Certified correlations of the spin-½ Heisenberg ladder with unequal legs, and with ring exchange

Each cell n ∈ ℤ has spins aₙ and bₙ of length ½ (ħ = 1), and

H = Σₙ [aₙ·aₙ₊₁ + 0.25 bₙ·bₙ₊₁ + 0.5 aₙ·bₙ + 0.1 R(aₙ, bₙ, bₙ₊₁, aₙ₊₁)],

where R is the cyclic permutation of four spins plus its inverse. Bound the mean of O = R(aₙ, bₙ, bₙ₊₁, aₙ₊₁), averaged over n, in every ground state, and then other correlations.

Bounds, including those on probabilities, are rounded outwards (lower ones down, upper ones up). Widths and probabilities come from the printed bounds.

The spectrum of O runs from −2 to 2. A matrix-product state of bond dimension χ = 48 has energy at most U = −0.6381 per cell. A ground state of H is a trial state for H + tΣₙO, so if that operator's energy is at least L(t), then t⟨O⟩ ≥ L(t) − U.

For t = −0.25, that operator is the sum of the translates of

K = 0.25 a₁·a₂ + 0.75 a₂·a₃ + 0.25 b₁·b₂ + 0.5 a₂·b₂ − 0.15 R(a₁, b₁, b₂, a₂).

The sectors of K begin at −0.946 for total spin ½, −0.660 for 3/2 and 0.1375 for 5/2. So ⟨O⟩ ≤ (−0.946 + 0.6381)/(−0.25) ≤ 1.232.

Averaged over translations, any state's density matrix on the consecutive sites b₁, a₂, b₂, a₃, b₃, a₄, b₄, a₅, b₅, a₆ (written b₁…a₆) has equal marginals on its first and last eight spins. Minimizing the energy over all such matrices, at round values of t picked with hindsight from the optimization below, gives:

t | L(t) | ⟨O⟩
−0.1 | −0.6810 | ≤ 0.429
−0.05 | −0.6555 | ≤ 0.348
−0.02 | −0.65070 | ≤ 0.630
0.02 | −0.65539 | ≥ −0.865
0.05 | −0.6671 | ≥ −0.580
0.1 | −0.7090 | ≥ −0.709

With t optimized for each side, and shown rounded, the interval closes as follows. Each row rests on separate certificates, which are not printed. At infinite t, H drops out, which leaves a bound on O alone, such as an end of its spectrum. Any |t| of 100 or more is also shown as infinite. Widths are fractions of the operator's spectral range.

best cluster tried of each length, by L(0) | L(0) | best t (lower, upper) | ⟨O⟩ | width | time
a₁…b₂ | −0.850 | ∞, −∞ | −2 to 2 | 100% | 0.05 s
a₁…a₃ | −0.726 | 0.1851, −0.1814 | −1.604 to 1.058 | 67% | 0.05 s
b₁…a₄ | −0.698 | 0.1522, −0.092217 | −1.566 to 0.749 | 58% | 0.07 s
a₁…a₄ | −0.683 | 0.1086, −0.09571 | −1.124 to 0.691 | 45% | 0.08 s
a₁…b₄ | −0.676 | 0.0914, −0.09571 | −0.987 to 0.691 | 42% | 0.1 s
b₁…b₅ | −0.659 | 0.05496, −0.0779 | −0.621 to 0.493 | 28% | 0.2 s
b₁…a₆ | −0.652 | 0.05187, −0.0561 | −0.578 to 0.345 | 23% | 0.9 s

Without any U, b₁…a₆ allows −1.709 to 2; with U = −0.437 (χ = 1), −1.690 to 1.465; with U = −0.597 (χ = 2), −1.118 to 0.830; with U = −0.622 (χ = 4), −0.837 to 0.578; with U = −0.6349 (χ = 8), −0.637 to 0.399.

The same method bounds other means. The last two columns, from the density matrix that gives L(0) and from the trial state, are uncertified.

operator | spectral range | proved on b₁…a₆ | width | at L(0) | trial state
aₙ·aₙ₊₁ | 1 | −0.446 to −0.367 | 7.9% | −0.414 | −0.402
bₙ·bₙ₊₁ | 1 | −0.445 to −0.264 | 18% | −0.403 | −0.357
aₙ·bₙ | 1 | −0.356 to −0.139 | 22% | −0.249 | −0.260
R(aₙ, bₙ, bₙ₊₁, aₙ₊₁) | 4 | −0.578 to 0.345 | 23% | −0.119 | −0.172
bₙ·aₙ₊₁ | 1 | 0.125 to 0.241 | 12% | 0.202 | 0.200
bₙ·aₙ₊₂ | 1 | −0.320 to −0.132 | 19% | −0.229 | −0.207
aₙ·aₙ₊₂ | 1 | 0.109 to 0.234 | 13% | 0.187 | 0.172
bₙ·bₙ₊₂ | 1 | 0.079 to 0.249 | 17% | 0.210 | 0.196
bₙ·aₙ₊₃ | 1 | 0.085 to 0.230 | 15% | 0.186 | 0.153

These averages over n have consequences. The spins aₙ and aₙ₊₁ are entangled for at least some n, as −0.367 < −0.25, the limit for separable states, and form a singlet with mean probability 61.7 to 69.6%. The spins bₙ and bₙ₊₁ are entangled for at least some n, as −0.264 < −0.25, and form a singlet with mean probability 51.4 to 69.5%. The sign of ⟨R(aₙ, bₙ, bₙ₊₁, aₙ₊₁)⟩ stays open.